A polyomino of 13 squares in the magnetic field B = 1.2

· ■ ■ ■ ·
· ■ ■ ■ ·
■ ■ ■ ■ ■
· ■ ■ · ·

These unit squares have the origin at the picture's lower left corner. Bound the lowest eigenvalue λ₁ of the continuum (−i∇ − A)², with curl A = B and hard walls.

Bounds, including that on |A|, are rounded outwards (lower ones down, upper ones up). Percentages come from the printed bounds.

The flux is 1.2×13/2π = 2.48 quanta. Take A = B(−0.6y + 1.2, 0.4x − 1).

hull corner | A/B | squared
(4, 4) | (−1.2, 0.6) | 1.8
(1, 4) | (−1.2, −0.6) | 1.8
(0, 2) | (0, −1) | 1
(0, 1) | (0.6, −1) | 1.36
(1, 0) | (1.2, −0.6) | 1.8
(3, 0) | (1.2, 0.2) | 1.48
(5, 1) | (0.6, 1) | 1.36
(5, 2) | (0, 1) | 1

So |A| ≤ 1.35B, and by the triangle inequality no √λₙ moves faster than 1.35 per unit of B. If the bound so carried for level n exceeds Ritz value n − 1, Lehmann–Goerisch restores tight lower bounds below n. Each step thus spends at least one level. At B = 0, where Lehmann–Goerisch starts the chain from Liu's bound on a higher level, 1.8706 ≤ λ₁ ≤ 1.8709. Each row carries one bound to the next field, checks it against the Ritz value below it, and encloses λ₁ there.

at the old B | new B | carried bound | Ritz | λ₁
λ₁₆ ≥ 20.49 | 0.05 | (√20.49 − 0.0675)² ≥ 19.88 | λ₁₅ ≤ 19.73 | 1.871 to 1.872
λ₁₅ ≥ 19.72 | 0.13 | (√19.72 − 0.108)² ≥ 18.77 | λ₁₄ ≤ 18.66 | 1.873 to 1.874
λ₁₄ ≥ 18.56 | 0.23 | (√18.56 − 0.135)² ≥ 17.41 | λ₁₃ ≤ 17.30 | 1.879 to 1.880
λ₁₃ ≥ 17.21 | 0.33 | (√17.21 − 0.135)² ≥ 16.10 | λ₁₂ ≤ 15.98 | 1.888 to 1.890
λ₁₂ ≥ 15.94 | 0.43 | (√15.94 − 0.135)² ≥ 14.88 | λ₁₁ ≤ 14.78 | 1.901 to 1.902
λ₁₁ ≥ 14.72 | 0.45 | (√14.72 − 0.027)² ≥ 14.51 | λ₁₀ ≤ 14.35 | 1.904 to 1.905
λ₁₀ ≥ 14.25 | 0.61 | (√14.25 − 0.216)² ≥ 12.66 | λ₉ ≤ 12.59 | 1.932 to 1.934
λ₉ ≥ 12.49 | 0.66 | (√12.49 − 0.0675)² ≥ 12.01 | λ₈ ≤ 11.94 | 1.943 to 1.944
λ₈ ≥ 11.88 | 0.77 | (√11.88 − 0.1485)² ≥ 10.87 | λ₇ ≤ 10.79 | 1.969 to 1.970
λ₇ ≥ 10.71 | 0.92 | (√10.71 − 0.2025)² ≥ 9.425 | λ₆ ≤ 9.264 | 2.011 to 2.012
λ₆ ≥ 9.190 | 1.03 | (√9.190 − 0.1485)² ≥ 8.311 | λ₅ ≤ 8.230 | 2.046 to 2.047
λ₅ ≥ 8.203 | 1.2 | (√8.203 − 0.2295)² ≥ 6.941 | λ₄ ≤ 6.567 | 2.10822 to 2.10843

After 12 steps with 1766 quintic functions (3.8 s), 2.10822 ≤ λ₁ ≤ 2.10843, a width of 0.088% of the magnetic shift, which is about 2.10843 − 1.8706 = 0.23783. Also 3.652 ≤ λ₂ ≤ 3.654 and 5.526 ≤ λ₃ ≤ 5.528. The Landau bound λ₁ ≥ B reaches 57% of λ₁, and the diamagnetic bound, which is the field-free 1.8706, reaches 89%. Uncertified, the field-free state has the position covariance C ≈ [0.317, 0.064; 0.064, 0.438], so its shift B² det C/tr C ≈ 0.257 in the best linear gauge is 1.08 times the true one.